A Delsarte–Yudin test of the axes through an eigenspace embedding of the affine polar graph VO⁺(8, 2) as a ground state of 1/(r² + 2) on ℝP¹¹⁹

N = 256 undirected axes in ℝ¹²⁰ act as classical particles. Two at an angle θ have the distance r = sin θ. The energy E sums 1/(r² + 2) over all 32640 pairs, and E₀ is its minimum. The candidate is the axes through the vertices of the affine polar graph VO⁺(8, 2), which is distance-regular with intersection array {135, 64; 1, 72}, projected on the eigenspace −9 of its adjacency matrix and normalized.

Bounds are rounded outwards (lower ones down, upper ones up).

A vertex has 135, 120 others at graph distances 1, 2. The eigenvalue equation for the inner products t_i at distance i reads 135t₁ = −9, 1 + 70t₁ + 64t₂ = −9t₁, so they are −1/15, 1/15. Their squares sum to 32/15 over all vertices, which confirms the dimension 256/(32/15) = 120. For axes these inner products are squared.

With t = cos²θ, a pair has f(t) = 1/(3 − t). The zonal polynomials of ℝP¹¹⁹ are P₁ = (120t − 1)/119, P₂ = (15128t² − 732t + 3)/14399, P₃ = (666624t³ − 78120t² + 1860t − 5)/590359, … Decimals are calculated from unrounded values, and then rounded.
t | partners n | f | P₁ | P₂ | P₃
1/225 | 255 | 225/674 | −1/255 | 329/104135625 | 3.0186×10⁻⁶
So E/N = ½ Σ n f = 57375/1348. The candidate's structure factors S_k = 1 + Σ n P_k are S₁ = 0, S₂ = 408704/408375, S₃ = 1.0008, so it's a 1-design. Any configuration's S_k are sums of squares, and for h = Σ c_k P_k,
2E/N = 256c₀ − h(1) + Σ n (f − h) + Σ_(k≥1) c_k S_k.
A bound needs h ≤ f and c₁, c₂, … ≥ 0.

Equality needs h to touch f at the candidate's value of t, tangentially. That takes degree 1, which the design's strength covers. At t = 1/225, f = 225/674 and f′ = 50625/454276, so the tangent is h = 0.3342612751 + 0.1105123867 P₁. The slack f − h = (50625/454276)(t − 1/225)²/(3 − t) is nonnegative on [0, 1).

Hence E₀/N ≥ (256c₀ − h(1))/2 ≈ (256 × 0.3342612751 − 101025/227138)/2. Both slack sums vanish exactly on the candidate, so it is a ground state, and 42.5630563 ≤ E₀/N ≤ 42.5630564. Newton's products have no negative coefficient on P₁, P₂, …, so the proof works for every f with nonnegative derivatives: the candidate is universally optimal in Cohn and Kumar's sense.